Building a superpotential for a sum of inverse powers, one function at a time

In the continuum in three dimensions, H = −∇² + V(r) (ħ = 1, mass ½), with V(r) = −2/r − 1/r^(3/2). Bound the lowest level E with ℓ = 3 and with ℓ = 6 by factorizing H. Errors are relative to the binding energy.

Bounds are rounded outwards (lower ones down, upper ones up). Errors come from the printed numbers, unless stated otherwise; those marked "under" are worst cases, rounded up.

For ℓ = 3 and any φ(r), let A = d/dr − 4/r + φ. On reduced radial functions H = A†A + L, where L = V + φ′ + 8φ/r − φ², so E ≥ inf L (Barta), as A†A ≥ 0. If the solution of Au = 0 has a finite norm and energy, it gives the upper bound ⟨L⟩. Maximizing inf L is a convex problem. Of 28 candidate terms, each step adds the one that does best and can be rounded and proved in interval arithmetic, with near ties going to the shorter formula. A few of the others, picked by rank, are compared with it, using unrounded and uncertified optima. The tables give each step's bounds, L at a few radii, and the time to round and prove the lower bound. Errors are measured from the middle of the node count's interval.

1. Alone, 1/√r leaves an error of 14%. Using 1/r^(3/4) instead would make it 1.6 times as large, and using 1/r instead would make it 2.4 times as large. With φ = 1.1/√r, L = 7.25/r^(3/2) − 3.21/r ≥ −0.0933, tightest at r ≈ 11. Here u = r⁴ exp(−2.2√r).
2. Adding a constant removes 97% of the error. That gain would be 99% as large with r/√(100 + r²), 91% with e^(−0.1r) and under 1% with 1/r. With φ = 0.134/√r + 0.268, L = 0.005/r^(3/2) + 0.126044/r − 0.071824/√r − 0.071824 ≥ −0.08195, tightest at r ≈ 13. Here u = r⁴ exp(−0.268√r − 0.268r).
3. Adding 1/r^(3/4) removes 99% of the error. That gain would be 99% as large with 1/r, 94% with e^(−0.1r) and 89% with r e^(−0.0004r²). With φ = 0.04/√r + 0.28207 + 0.07994/r^(3/4), L = 0.579565/r^(7/4) − 0.7063904036/r^(3/2) − 0.0063952/r^(5/4) + 0.25496/r − 0.0450973516/r^(3/4) − 0.0225656/√r − 0.0795634849 ≥ −0.0816166, tightest at r ≈ 8.0 and 17.
4. Adding 1/(5 + r) removes 95% of the error. That gain would be 95% as large with r/√(2500 + r²). With φ = 0.0096/√r + 0.284755 + 0.08906/r^(3/4) + 0.079244/(5 + r), φ′ = −0.0048/r^(3/2) − 0.066795/r^(7/4) − 0.079244/(5 + r)² and L ≥ −0.0816119, tightest at r ≈ 14.

A validated node count gives −0.0816116531 < E < −0.0816116530.
step | lower | error | upper | error | L(5) | L(9.8) | L(14) | L(20) | L(30) | time
1 | −0.0933 | 14% | −0.0771 | 5.5% | 0.0065 | −0.0912 | −0.0909 | −0.0794 | −0.0629 | 6 ms
2 | −0.08195 | 0.41% | −0.0816093 | 0.0029% | −0.07829 | −0.08174 | −0.08192 | −0.08153 | −0.08071 | 20 ms
3 | −0.0816166 | 0.0061% | −0.0816116498 | 4.0×10⁻⁶% | −0.0815211 | −0.0816144 | −0.0816154 | −0.0816146 | −0.0815858 | 50 ms
4 | −0.0816119 | 0.00030% | −0.08161165297 | under 2×10⁻⁷% | −0.08160928 | −0.08161174 | −0.08161190 | −0.08161186 | −0.08161157 | 0.1 s

Refitting without one term multiplies the final unrounded error by 36 (1/√r), 3100 (a constant), 130 (1/r^(3/4)) and 20 (1/(5 + r)). At step 4 the dual optimum (uncertified), the lowest-energy distribution that these terms can't rule out, puts probabilities 0.088, 0.697 and 0.215 at r ≈ 6.28, 13.1 and 24.1. Its ⟨r⟩ ≈ 14.9 and ⟨V⟩ ≈ −0.174 compare with the true 14.9 and −0.174.

For ℓ = 6, L = V + φ′ + 14φ/r − φ².

1. Alone, 1/√r leaves an error of 8.2%. Using 1/r^(3/4) instead would make it 1.6 times as large, and using 1/r instead would make it 2.2 times as large. With φ = 1.1/√r, L = 13.85/r^(3/2) − 3.21/r ≥ −0.0256, tightest at r ≈ 42. Here u = r⁷ exp(−2.2√r).
2. Adding a constant removes 98% of the error. That gain would be 99% as large with r/√(2500 + r²). With φ = 0.0741/√r + 0.1484, L = 0.00035/r^(3/2) + 0.07210919/r − 0.02199288/√r − 0.02202256 ≥ −0.023699, tightest at r ≈ 43. Here u = r⁷ exp(−0.1482√r − 0.1484r).
3. Adding 1/r^(3/4) removes 99% of the error. That gain would be 99.7% as large with 1/r. With φ = 0.02/√r + 0.15285 + 0.062565/r^(3/4), L = 0.82898625/r^(7/4) − 0.733914379225/r^(3/2) − 0.0025026/r^(5/4) + 0.1395/r − 0.0191261205/r^(3/4) − 0.006114/√r − 0.0233631225 ≥ −0.02366789, tightest at r ≈ 31 and 56.

A validated node count gives −0.0236676598 < E < −0.0236676597.
step | lower | error | upper | error | L(20) | L(35) | L(46) | L(60) | L(80) | time
1 | −0.0256 | 8.2% | −0.02272 | 4.0% | −0.0057 | −0.0248 | −0.0254 | −0.0237 | −0.0208 | 6 ms
2 | −0.023699 | 0.13% | −0.02366753 | 0.00055% | −0.023331 | −0.023678 | −0.023697 | −0.023659 | −0.023580 | 20 ms
3 | −0.02366789 | 0.00097% | −0.02366765973 | under 3×10⁻⁷% | −0.02365945 | −0.02366783 | −0.02366779 | −0.02366785 | −0.02366670 | 50 ms

At step 3 the dual optimum (uncertified), the lowest-energy distribution that these terms can't rule out, puts probabilities 0.31 and 0.69 at r ≈ 31 and 54. Its ⟨r⟩ ≈ 46.9 and ⟨V⟩ ≈ −0.0491 compare with the true 47.1 and −0.0491.

These factorizations alone put the excitation energy between 0.05794376 and 0.05794425.